Two-sided bounds for a Dirac particle in the tanh-regularized Coulomb potential

In the continuum in three dimensions (ħ = c = 1, unit mass), the radial Dirac equations are G′ + κG/r = (1 + E − V)F and F′ − κF/r = (1 − E + V)G, with V = −0.4 tanh(0.2r)/r. Bound the lowest level above −1 for κ = −1 (1s1/2), κ = −2 (2p3/2) and κ = 1 (2p1/2). Errors are relative to the binding energy 1 − E.

Bounds are rounded outwards (lower ones down, upper ones up). Errors come from the printed numbers.

Eliminating F shows that Q = ∫[(G′ + κG/r)²/(1 + E − V) + (1 − E + V)G²] dr vanishes on an eigenfunction. Its denominator is positive for E > −1, as V ≤ 0. Completing the square with any guess y(r) for −F/G gives Q ≥ ∫(1 + y²)(L − E)G² dr, where L = V + (1 − y² + y′ − 2κy/r)/(1 + y²). So E ≥ inf L. Since Q falls as E rises, any G with Q < 0 at a trial energy under 1 puts a level below it (Talman's minimax). Averages are taken in G². From a simple start, and with coefficients from convex optimization, each step adds the term that does best and can be rounded and proved in interval arithmetic, with near ties going to the shorter formula. A few of the others, picked by rank, are compared with it, using unrounded and uncertified optima. The tables give L at a few radii, the lower bound's error, and the time to round and prove it. Errors are measured from the middle of a validated node count's interval.

Take κ = −1 (1s1/2). As V ≥ −0.4/r, E ≥ √(1 − 0.4²) ≥ 0.9165 (145%).
1. With y = 0.09, L = V + (0.9919 + 0.18/r)/1.0081 ≥ 0.958, tightest at r ≈ 5.8.
2. Adding r e^(−0.05r) removes 86% of the error. That gain would be 99.7% as large with r/√(100 + r²) and 41% with e^(−0.05r). With y = 0.01 + 0.01435r e^(−0.05r), y′ + 2y/r = 0.02/r + 0.0007175(60 − r)e^(−0.05r) and L ≥ 0.9648, tightest at r ≈ 4.3 and 18.
3. Adding r/(100 + r²) removes 83% of the error. That gain would be 83% as large with r e^(−0.1r) and 25% with r/(2 + r). The constant drops out. With y = 0.012r e^(−0.05r) + 0.463r/(100 + r²), y′ + 2y/r = 0.0006(60 − r)e^(−0.05r) + 0.463(300 + r²)/(100 + r²)² and L ≥ 0.96575, tightest at r ≈ 4.4 and 12.
4. Adding r/(20 + r) removes 56% of the error. That gain would be 83% as large with r/√(400 + r²) and under 1% with e^(−r). With y = 0.003r e^(−0.05r) + 0.69r/(100 + r²) + 0.1316r/(20 + r), y′ + 2y/r = 0.00015(60 − r)e^(−0.05r) + 0.69(300 + r²)/(100 + r²)² + 0.2632(30 + r)/(20 + r)² and L ≥ 0.965859, tightest at r ≈ 5.6 and 16.
A node count gives 0.965943112 < E < 0.965943113.
step | L(2) | L(4.2) | L(7.6) | L(12) | L(20) | error | time
1 | 0.9972 | 0.9611 | 0.9596 | 0.9660 | 0.9729 | 23% | 20 ms
2 | 0.9690 | 0.9649 | 0.9661 | 0.9659 | 0.9651 | 3.4% | 60 ms
3 | 0.96660 | 0.96576 | 0.96589 | 0.96576 | 0.96746 | 0.57% | 80 ms
4 | 0.966757 | 0.965917 | 0.965886 | 0.965882 | 0.965898 | 0.25% | 0.2 s
G = r e^(−0.17r) has ⟨V⟩ ≈ −0.047261 and ⟨0.17²/(1.9671 − V)⟩ ≈ 0.014348, whose sum is below −0.0329, so E ≤ 0.9671 (3.4%). G = r e^(−0.248√(r² + 64)) has ⟨V⟩ ≈ −0.0483065034 and ⟨(0.248r/√(64 + r²))²/(1.9659433 − V)⟩ ≈ 0.0142497794, whose sum is below −0.0340567, so E ≤ 0.9659433 (0.00055%). The Schrödinger equation gives about 0.9659963, rest mass included, which these bounds exclude even without the node count.

Take κ = −2 (2p3/2). As V ≥ −0.4/r, E ≥ √(1 − (0.4/2)²) ≥ 0.9797 (17%).
1. With y = 0.09, L = V + (0.9919 + 0.36/r)/1.0081 ≥ 0.9808, tightest at r ≈ 12.
2. Adding e^(−0.2r) removes 93% of the error. That gain would be 85% as large with r e^(−0.05r). With y = 0.0882 − 0.088e^(−0.2r), y′ + 4y/r = 0.3528/r + 0.0176(r − 20)e^(−0.2r)/r and L ≥ 0.98257, tightest at r ≈ 10.
3. Adding r/(4 + r²) removes 53% of the error. That gain would be 88% as large with e^(−2r). With y = 0.09 − 0.086e^(−0.2r) − 0.0293r/(4 + r²), y′ + 4y/r = 0.36/r + 0.0172(r − 20)e^(−0.2r)/r − 0.0293(20 + 3r²)/(4 + r²)² and L ≥ 0.982643, tightest at r ≈ 7.4 and 19.
A node count gives 0.98270814 < E < 0.98270815.
step | L(4) | L(8.8) | L(14) | L(21) | L(30) | error | time
1 | 1.0068 | 0.9817 | 0.9811 | 0.9819 | 0.9825 | 11% | 10 ms
2 | 0.98531 | 0.98258 | 0.98258 | 0.98266 | 0.98299 | 0.80% | 0.1 s
3 | 0.983458 | 0.982676 | 0.982699 | 0.982652 | 0.982838 | 0.38% | 0.1 s
G = r² e^(−0.16r) has ⟨V⟩ ≈ −0.0298377 and ⟨0.16²/(1.98289 − V)⟩ ≈ 0.0127195, whose sum is below −0.01711, so E ≤ 0.98289 (1.1%). G = r^2.43 e^(−0.196r) has ⟨V⟩ ≈ −0.030384496 and ⟨(0.43/r − 0.196)²/(1.9827119 − V)⟩ ≈ 0.013096374, whose sum is below −0.0172881, so E ≤ 0.9827119 (0.022%).

Take κ = 1 (2p1/2).
1. With y = −1.45/r + 0.086, y′ − 2y/r = 4.35/r² − 0.172/r and L ≥ 0.9805, tightest at r ≈ 11.
2. Adding e^(−0.2r) removes 96% of the error. That gain would be 85% as large with r/√(100 + r²). With y = −1.445/r + 0.0859 − 0.1e^(−0.2r), y′ − 2y/r = 4.335/r² − 0.1718/r + (0.2/r + 0.02)e^(−0.2r) and L ≥ 0.982456, tightest at r ≈ 6.9 and 16.
3. Adding r/(4 + r²) removes 49% of the error. That gain would be 76% as large with 1/(0.5 + r). With y = −1.45/r + 0.091 − 0.0683e^(−0.2r) − 0.0902r/(4 + r²), y′ − 2y/r = 4.35/r² − 0.182/r + 0.01366(10 + r)e^(−0.2r)/r + 0.0902(4 + 3r²)/(4 + r²)² and L ≥ 0.982497, tightest at r ≈ 8.2 and 19.
A node count gives 0.98253972 < E < 0.98253973.
step | L(4) | L(8.7) | L(14) | L(21) | L(30) | error | time
1 | 1.0042 | 0.9813 | 0.9809 | 0.9821 | 0.9829 | 12% | 70 ms
2 | 0.982825 | 0.982489 | 0.982469 | 0.982566 | 0.983018 | 0.48% | 0.1 s
3 | 0.983018 | 0.982500 | 0.982525 | 0.982509 | 0.982662 | 0.24% | 0.3 s
G = r² e^(−0.16r) has ⟨V⟩ ≈ −0.0298377 and ⟨(3/r − 0.16)²/(1.98272 − V)⟩ ≈ 0.0125523, whose sum is below −0.01728, so E ≤ 0.98272 (1.0%). G = r^2.41 e^(−0.196r) has ⟨V⟩ ≈ −0.030586099 and ⟨(3.41/r − 0.196)²/(1.9825435 − V)⟩ ≈ 0.013129524, whose sum is below −0.0174565, so E ≤ 0.9825435 (0.022%).

Without the node counts, the best bounds above put E(−2) − E(−1) between 0.01669 and 0.01686, and E(1) − E(−2) between −0.00022 and −0.00009, which fixes the sign of this spin–orbit splitting.